The first gap of a non-separable two-dimensional optical lattice, without searching the zone

An atom in the infinite continuum has H = −(∂x² + ∂y²) + V, of period 2π in each coordinate, with

V = −C₁ − C₂ − 0.8 C₃ + 0.3 C₄
C₁ = cos x
C₂ = cos y
C₃ = cos 2x
C₄ = cos x cos 3y

All quantities are dimensionless, and Eₙ(k) is the nth Bloch level. Bound Δ = min E₂(k) − max E₁(k).

Bounds are rounded outwards (lower ones down, upper ones up). Percentages and bounds on Δ come from the printed numbers.

First compare with separable potentials. For factors in [−1, 1], a product falls short of 1 by at most the sum of their shortfalls, and is at most the mean of their squares. Both bounds are exact at the origin:

−1 + cos x + cos 3y ≤ C₄ ≤ 1/2 + (1/4) cos 2x + (1/4) cos 6y
V ≥ V₋ = −0.3 − 0.7 cos x − 0.8 cos 2x − cos y + 0.3 cos 3y
V ≤ V₊ = 0.15 − cos x − 0.725 cos 2x − cos y + 0.075 cos 6y

Their bands are sums of one-dimensional bands, whose edges are periodic or antiperiodic levels. Leaving out the constants:

axis | V₋: band 1 starts above | V₋: band 2 starts above | V₊: band 1 ends below
x | −0.387 | 0.571 | −0.556
y | −0.376 | 0.567 | −0.347

So E₁ ≤ 0.15 − 0.556 − 0.347 = −0.753 and, exciting along y, E₂ ≥ −0.3 − 0.387 + 0.567 = −0.12. That proves Δ ≥ 0.633.

Next put walls at x, y = ±π. Every Bloch state is allowed by free (Neumann) walls, and every state within hard (Dirichlet) walls obeys any Bloch condition. So at all k, E₂ is at least the second free level N₂, and E₁ at most the first hard level D₁. The box's states separate by parity. Term by term V ≥ −(1×1 + 1×1 + 0.8×1 + 0.3×1) = −3.1, and subdividing the cell proves V ≥ v = −2.73.

The factor cosⁿ(x/2) vanishes on the walls, and has ⟨−∂x²⟩ = n²/(8n − 4) and ⟨cos hx⟩ = n!²/[(n − h)!(n + h)!]. The product with n = 4 and 2 has kinetic energy 4/7 + 1/3, and ⟨C₁⟩ = 4/5, ⟨C₂⟩ = 2/3, ⟨C₃⟩ = 2/5 and ⟨C₄⟩ = 0. So D₁ ≤ −0.881, which with the bound from V₋ gives Δ ≥ 0.761.

N₂ is the least of the second all-even free level and the other parities' lowest ones. To see how one is bounded, take the lowest that is odd only in y.

function | kinetic energy t | mean square
f₁ = sin(y/2) | 0.25 | 1/2
f₂ = cos x sin(y/2) | 1.25 | 1/4
f₃ = sin(3y/2) | 2.25 | 1/2
f₄ = cos x sin(3y/2) | 3.25 | 1/4
f₅ = cos 2x sin(y/2) | 4.25 | 1/4
f₆ = sin(5y/2) | 6.25 | 1/2
f₇ = cos x sin(5y/2) | 7.25 | 1/4
f₈ = cos 3x sin(y/2) | 9.25 | 1/4
f₉ = cos 2x sin(5y/2) | 10.25 | 1/4
f₁₀ = sin(7y/2) | 12.25 | 1/2
f₁₁ = cos x sin(7y/2) | 13.25 | 1/4
f₁₂ = cos 2x sin(7y/2) | 16.25 | 1/4

C₁f₁ = f₂
C₂f₁ = −(1/2) f₁ + (1/2) f₃
C₃f₁ = f₅
C₄f₁ = −(1/2) f₇ + (1/2) f₁₁
Vf₁ = 0.5 f₁ − f₂ − 0.5 f₃ − 0.8 f₅ − 0.15 f₇ + 0.15 f₁₁
C₁f₂ = (1/2) f₁ + (1/2) f₅
C₂f₂ = −(1/2) f₂ + (1/2) f₄
C₃f₂ = (1/2) f₂ + (1/2) f₈
C₄f₂ = −(1/4) f₆ − (1/4) f₉ + (1/4) f₁₀ + (1/4) f₁₂
Vf₂ = −0.5 f₁ + 0.1 f₂ − 0.5 f₄ − 0.5 f₅ − 0.075 f₆ − 0.4 f₈ − 0.075 f₉ + 0.075 f₁₀ + 0.075 f₁₂

Orthogonal to f₁ and f₂, H ≥ t + v ≥ 2.25 − 2.73 = −0.48. So E = −0.75 is a lower bound if the Schur complement of H − E on f₁ and f₂ is nonnegative. Each other function lowers that by at most the product of its couplings over t + v − E, which leaves 1/2 × [[a, b], [b, c]], with
a = 1.5 − 0.25/0.27 − 0.32/2.27 − 0.01125/5.27 − 0.01125/11.27 ≥ 0.429
c = 1.05 − 0.125/1.27 − 0.125/2.27 − 0.005625/4.27 − 0.08/7.27 − 0.0028125/8.27 − 0.005625/10.27 − 0.0028125/14.27 ≥ 0.883
|b| = |−0.5 − 0.2/2.27| ≤ 0.589
As a > 0 and ac ≥ b², this level is at least −0.75. That is no better than the −0.12 from V₋.

In large bases of sines and cosines, Ritz's method and a Schur complement, with V ≥ −2.73 on the omitted functions, give:

walls | first function | its energy | lowest level | second level
free | 1 | 0 | [−0.976, −0.975] | [0.661, 0.662]
free | sin(y/2) | 0.75 | [−0.02473, −0.02472] | –
free | sin(x/2) | 0.75 | [0.323, 0.324] | –
free | sin(x/2) sin(y/2) | 1.5 | [1.308, 1.309] | –
hard | cos(x/2) cos(y/2) | −0.5 | [−0.92838, −0.92837] | –

So N₂ ≥ −0.02473, from the sin(y/2) level, D₁ ≤ −0.92837, and Δ ≥ 0.90364. Conversely, E₂ ≤ −0.02472 at k = (0, 1/2) and E₁ ≥ −0.92838 at (1/2, 1/2), so Δ ≤ 0.90366. Reflected in the walls, a box's states are Bloch states, and here the walls lose nothing within the precision. Smaller bases, with at least one function for each level, fall short of that upper bound on Δ as follows.

kinetic energy up to | free functions | N₂ ≥ | D₁ ≤ | Δ ≥ | relative shortfall | time
1 | 6 | −1.72 | −0.49 | −1.23 | 236% | 12 ms
2.5 | 13 | −0.39 | −0.86 | 0.47 | 48% | 30 ms
5 | 22 | −0.048 | −0.882 | 0.834 | 7.7% | 13 ms
10 | 39 | −0.0257 | −0.9249 | 0.8992 | 0.49% | 21 ms
20 | 71 | −0.02474 | −0.92826 | 0.90352 | 0.015% | 0.1 s
40 | 139 | −0.02473 | −0.92837 | 0.90364 | 0.0022% | 0.1 s

Moving one pair of walls to 0 and 2π gives N₂ ≥ −0.961 and D₁ ≤ 0.355 for x; N₂ ≥ −0.945 and D₁ ≤ −0.009 for y. Each of these fails to separate the bands.